How much frustration a ferromagnet on a six-coordinated tetragonal net survives, J = (−1, J₂, −1)

Spins 1/2 sit on an infinite six-coordinated tetragonal net. Its 3D cell has four sites (A1 to A4), and A4(1,0,0) is A4 shifted by (1,0,0) cells. Each cell's twelve bonds form three symmetry classes:
class 1, J₁ = −1: A1–A4(1,0,0), A1–A4(1,0,1), A2–A3(0,1,0), A2–A3(0,1,1) (making chains)
class 2, J₂ > 0: A1–A2, A1–A3(0,0,1), A2–A4, A3–A4 (making chains)
class 3, J₃ = −1: A1–A2(0,0,1), A1–A3, A2–A4(0,0,1), A3–A4(0,0,−1) (making chains)
H = Σ J Sᵢ·Sⱼ counts each bond once, with ħ = 1. Bound J₂*, the largest J₂ at which the fully polarized state is a ground state.

Bounds, including the single magnon's threshold, are rounded outwards (lower ones down, upper ones up), and a tiny safety margin can shift even round values. Gaps and percentages come from the printed bounds, but the figure after “at least” is the exact difference, rounded down.

Let p₁, p₂, p₃ average the singlet projector Π = 1/4 − S·S by class. A cell's energy exceeds the polarized state's by 4p₁ − 4J₂p₂ + 4p₃. Three spins obey aΠ₁₂ + bΠ₂₃ ≥ Π₁₃/(1/a + 1/b) for a, b > 0, like conductances in series. The path A1–A4(1,0,0)–A1(0,0,−1)–A2 spans a class-2 bond. Sharing each ferromagnetic coupling among that path's symmetry copies gives 1/2 to each of its two class-1 bonds and 1 to its one class-3 bond. So J₂* ≥ 1/(2 × 2 + 1) = 1/5.

To test a magnon, tilt the spins by small angles proportional to u = −5, 7, 0, −5 on A1, A2, A3, A4, changing sign with each step along the third axis. A bond's Π is then proportional to (Δu)², and by class Σ(Δu)² is 2 × 7² + 10² = 198, 2 × 5² + 2 × 12² = 338 and 2 × 2² + 2 × 5² = 58. So J₂* ≤ (198 + 58)/338 = 128/169 < 0.758.

Each of these optimized states lies below the polarized one for J₂ over its entry, by interval arithmetic.
state | J₂* ≤
one magnon, with Bloch phases (180°, 180°, 90°) per cell | 0.267
16 unentangled spins, repeated by (1,1,0) (1,0,−2) (1,−1,0), with p₂ = 0.35 | 0.268
one 16-site cluster, repeated by (1,1,0) (1,0,−2) (1,−1,0), with p₂ = 0.36 | 0.259
one 16-site cluster joined by four 4-site gates, repeated by (1,1,0) (1,0,−2) (1,−1,0), with p₂ = 0.36 | 0.256
A search for compact bound states of two, three or four magnons found none that beats one magnon.

Spread the coefficients of 4p₁ − 4J₂p₂ + 4p₃ over a cluster to make an operator W, perhaps with added terms whose weights cancel over equivalent places. If W ≥ 0, then summing its symmetry copies shows that no state lies below the polarized one, so J₂* ≥ J₂. Here are six of 50 clusters tried with tuned weights, each the best trade-off of bound and simplicity in its size range, except V, picked as a weaker contrast:
I, A1 with two of its six neighbours and two further sites: A1, A4(1,0,0), A4(1,0,1), A2(1,0,0), A3(1,0,1)
II, a square with four of its 14 neighbours: A1, A2, A4, A3, A1(0,0,−1), A3(0,0,1), A2(0,−1,0), A4(1,0,0)
III, a square with seven of its 15 neighbours: A1, A2, A1(0,0,−1), A4(1,0,0), A3, A4, A2(0,0,−1), A3(0,0,1), A4(0,0,1), A2(0,0,1), A3(0,1,0)
IV, A1 with its six neighbours and six further sites: A1, A2, A3(0,0,1), A3, A2(0,0,1), A4(1,0,0), A4(1,0,1), A1(0,0,1), A1(0,0,−1), A4, A4(0,0,1), A2(0,−1,0), A3(0,1,1)
V, a square with nine of its 14 neighbours: A1, A2, A1(0,0,−1), A3, A4, A2(0,0,−1), A3(0,0,1), A4(0,0,1), A4(0,0,−1), A2(0,0,1), A3(0,0,−1), A2(0,−1,0), A3(0,1,0)
VI, A1 with its six neighbours and seven further sites: A1, A2, A3(0,0,1), A4, A4(0,0,1), A1(−1,0,0), A3, A2(0,0,1), A4(1,0,0), A4(1,0,1), A1(0,0,1), A1(0,0,−1), A2(0,−1,0), A3(0,1,1)
The table has the best J₂ at which a search by Newton's method certified each, to 0.001, with the number of free weights in brackets.
cluster | sites | equal weights | tuned weights | added pair terms | added four-site terms | gap relative to 0.256 | seconds
I | 5 | 0.199 | none free | none free | none free | 22% | <0.1
II | 8 | 0.111 | 0.209 (4) | 0.209 (6) | 0.213 (26) | 17% | 0.7
III | 11 | 0.078 | 0.212 (15) | 0.219 (39) | not run | 14% | 15
IV | 13 | 0.100 | 0.219 (8) | 0.224 (24) | not run | 13% | 20
V | 13 | 0.047 | 0.199 (8) | 0.221 (24) | not run | 14% | 29
VI | 14 | 0.204 | 0.223 (9) | 0.225 (31) | not run | 12% | 42

At J₂ = 0.22, number the sites of VI from 1 to 14 and share out these weights evenly:
Π, class 1, total 4: 0.6 over 1–9, 1–10; 0.9 over 2–14, 3–13; 0.9 over 4–6, 5–6; 1 over 7–13, 8–14; 0.6 over 9–12, 10–11
Π, class 2, total −0.88: −0.28 over 1–2, 1–3; −0.2 over 2–4, 3–5; −0.2 over 4–7, 5–8; −0.2 over 7–12, 8–11
Π, class 3, total 4: 1.7 over 1–7, 1–8; 1.8 over 2–5, 3–4; 0.5 over 2–12, 3–11
Interval Cholesky factorization proves W ≥ 0.00070 outside the polarized multiplet, where it vanishes, so J₂* ≥ 0.22. The table's 0.223 comes from a separate certificate at that J₂, with the weights tuned to seven decimals.

The best lower bound is the table's entry for VI with added pair terms, whose certificate isn't printed. So 0.225 ≤ J₂* ≤ 0.256. Cluster VI closes 45% of the distance from 0.2 to 0.256. The softest single magnon found would put the threshold at 0.267, which the state of one 16-site cluster joined by four 4-site gates proves too high by at least 0.010.